Kerr modes with frequency doubling on an infinite decorated chain of three sites per cell

The a are boson annihilation operators, with no limit on the numbers n = a†a. H is the sum of h over all shifts of the site numbers by multiples of 3. Enclose the ground-state energy per cell, e₀, for
  (a) h = 4a₁†a₁ + 2a₂†a₂ − 2a₃†a₃ + 2a₁†²a₁² + 3a₂†²a₂² + 2a₃†²a₃² − (4a₁² + 6a₂² + 6a₃² + a₃†²a₁ + a₄†²a₁ + a₅†²a₁ + 2a₃†²a₂ + h.c.)
  (b) h = −8a₁†a₁ − 8a₂†a₂ + 3a₁†²a₁² + 3a₂†²a₂² + 2a₃†²a₃² − (2a₁² + 2a₂² + 3a₃² + 2a₃†²a₁ + 4a₄†²a₁ + 6a₅†²a₁ + 6a₃†²a₂ + h.c.)
  (c) h = 2a₁†a₁ + 4a₂†a₂ − 4a₃†a₃ + 2a₁†²a₁² + 2a₂†²a₂² + 2a₃†²a₃² − (12a₁² + 3a₃² + 4a₃†²a₁ + 2a₄†²a₁ + a₅†²a₁ + 4a₃†²a₂ + h.c.)
  (d) h = 2a₁†a₁ + a₂†a₂ + a₁†²a₁² + a₂†²a₂² + a₃†²a₃² − (2a₁² + 8a₂² + 2a₃² + 2a₃†²a₁ + a₄†²a₁ + a₅†²a₁ + a₃†²a₂ + h.c.)

Bounds are rounded outwards (lower ones down, upper ones up). Percentages come from the rounded numbers as printed.

(a) With |A|² = A†A, put each term that changes the n's into a square:
  (1/3)|3a₁ − a₃²|² = 3a₁†a₁ + (1/3)a₃†²a₃² − (a₃†²a₁ + h.c.)
  (1/6)|3a₁ − 2a₄²|² = (3/2)a₁†a₁ + (2/3)a₄†²a₄² − (a₄†²a₁ + h.c.)
  (1/6)|3a₁ − 2a₅²|² = (3/2)a₁†a₁ + (2/3)a₅†²a₅² − (a₅†²a₁ + h.c.)
  (2/3)|3a₂ − a₃²|² = 6a₂†a₂ + (2/3)a₃†²a₃² − (2a₃†²a₂ + h.c.)
  |−4 + a₁²|² = 16 + a₁†²a₁² − (4a₁² + h.c.)
  (3/7)|−7 + 2a₂²|² = 21 + (12/7)a₂†²a₂² − (6a₂² + h.c.)
  (6/7)|−7 + a₃²|² = 42 + (6/7)a₃†²a₃² − (6a₃² + h.c.)
Since a†²a² = n(n − 1), what is left, up to shifts, is −79 and a function of each whole number n:
  (1/3)n₁(n₁ − 1) − 2n₁ ≥ −4, at n₁ = 3
  (13/21)n₂(n₂ − 1) − 4n₂ ≥ −60/7, at n₂ = 4
  (1/7)n₃(n₃ − 1) − 2n₃ ≥ −8, at n₃ = 7
The squares are nonnegative, so adding all this gives e₀ ≥ −697/7 ≥ −99.5715.

For an upper bound, take coherent states with α = (2, 2, 2.5) in every cell, which replace each a and a† by its α. Then ⟨h⟩ = 4·4 + 2·4 − 2·6.25 + 2·16 + 3·16 + 2·39.0625 − 8·4 − 12·4 − 12·6.25 − 2·12.5 − 2·8 − 2·8 − 4·12.5 = −92.375.

Hence −99.5715 ≤ e₀ ≤ −92.375, a gap of 7.8% of the trial energy's depth below the vacuum (at 0).

(b) Take
  (1/3)|6a₁ − a₃²|² = 12a₁†a₁ + (1/3)a₃†²a₃² − (2a₃†²a₁ + h.c.)
  |4a₁ − a₄²|² = 16a₁†a₁ + a₄†²a₄² − (4a₄†²a₁ + h.c.)
  (3/2)|4a₁ − a₅²|² = 24a₁†a₁ + (3/2)a₅†²a₅² − (6a₅†²a₁ + h.c.)
  |6a₂ − a₃²|² = 36a₂†a₂ + a₃†²a₃² − (6a₃†²a₂ + h.c.)
  (1/6)|−12 + a₁²|² = 24 + (1/6)a₁†²a₁² − (2a₁² + h.c.)
  (1/6)|−12 + a₂²|² = 24 + (1/6)a₂†²a₂² − (2a₂² + h.c.)
  (3/5)|−5 + a₃²|² = 15 + (3/5)a₃†²a₃² − (3a₃² + h.c.)
What is left, up to shifts, is −63 and
  (11/6)n₁(n₁ − 1) − 60n₁ ≥ −1564/3, at n₁ = 17
  (4/3)n₂(n₂ − 1) − 44n₂ ≥ −1156/3, at n₂ = 17
  (1/15)n₃(n₃ − 1) ≥ 0, at n₃ = 0
So e₀ ≥ −2909/3 ≥ −969.6667.

For an upper bound, take coherent states with α = (3.8, 3.8, 4) in every cell. Then ⟨h⟩ = −8·14.44 − 8·14.44 + 3·208.5136 + 3·208.5136 + 2·256 − 4·14.44 − 4·14.44 − 6·16 − 4·60.8 − 8·54.872 − 12·54.872 − 12·60.8 = −749.7184.

Hence −969.6667 ≤ e₀ ≤ −749.7184, a gap of 29% of the trial energy's depth below the vacuum (at 0).

(c) Take
  |4a₁ − a₃²|² = 16a₁†a₁ + a₃†²a₃² − (4a₃†²a₁ + h.c.)
  (1/2)|4a₁ − a₄²|² = 8a₁†a₁ + (1/2)a₄†²a₄² − (2a₄†²a₁ + h.c.)
  (1/6)|3a₁ − 2a₅²|² = (3/2)a₁†a₁ + (2/3)a₅†²a₅² − (a₅†²a₁ + h.c.)
  (2/3)|6a₂ − a₃²|² = 24a₂†a₂ + (2/3)a₃†²a₃² − (4a₃†²a₂ + h.c.)
  |−12 + a₁²|² = 144 + a₁†²a₁² − (12a₁² + h.c.)
  (1/4)|−12 + a₃²|² = 36 + (1/4)a₃†²a₃² − (3a₃² + h.c.)
What is left, up to shifts, is −180 and
  (1/2)n₁(n₁ − 1) − (47/2)n₁ ≥ −288, at n₁ = 24
  (4/3)n₂(n₂ − 1) − 20n₂ ≥ −256/3, at n₂ = 8
  (1/12)n₃(n₃ − 1) − 4n₃ ≥ −50, at n₃ = 24
So e₀ ≥ −1810/3 ≥ −603.3334.

For an upper bound, take coherent states with α = (4, 2.5, 4) in every cell. Then ⟨h⟩ = 2·16 + 4·6.25 − 4·16 + 2·256 + 2·39.0625 + 2·256 − 24·16 − 6·16 − 8·64 − 4·64 − 2·25 − 8·40 = −522.875.

Hence −603.3334 ≤ e₀ ≤ −522.875, a gap of 15% of the trial energy's depth below the vacuum (at 0).

(d) Take
  (1/2)|4a₁ − a₃²|² = 8a₁†a₁ + (1/2)a₃†²a₃² − (2a₃†²a₁ + h.c.)
  (1/3)|3a₁ − a₄²|² = 3a₁†a₁ + (1/3)a₄†²a₄² − (a₄†²a₁ + h.c.)
  (1/4)|4a₁ − a₅²|² = 4a₁†a₁ + (1/4)a₅†²a₅² − (a₅†²a₁ + h.c.)
  (1/3)|3a₂ − a₃²|² = 3a₂†a₂ + (1/3)a₃†²a₃² − (a₃†²a₂ + h.c.)
  (1/6)|−12 + a₁²|² = 24 + (1/6)a₁†²a₁² − (2a₁² + h.c.)
  (2/3)|−12 + a₂²|² = 96 + (2/3)a₂†²a₂² − (8a₂² + h.c.)
  (1/6)|−12 + a₃²|² = 24 + (1/6)a₃†²a₃² − (2a₃² + h.c.)
What is left, up to shifts, is −144 and
  (1/2)n₁(n₁ − 1) − 13n₁ ≥ −91, at n₁ = 13
  (1/12)n₂(n₂ − 1) − 2n₂ ≥ −13, at n₂ = 12
  nothing on site 3
So e₀ ≥ −248.

For an upper bound, take coherent states with α = (3.5, 3.5, 3.5) in every cell. Then ⟨h⟩ = 2·12.25 + 12.25 + 150.0625 + 150.0625 + 150.0625 − 4·12.25 − 16·12.25 − 4·12.25 − 4·42.875 − 2·42.875 − 2·42.875 − 2·42.875 = −235.8125.

Hence −248 ≤ e₀ ≤ −235.8125, a gap of 5.2% of the trial energy's depth below the vacuum (at 0).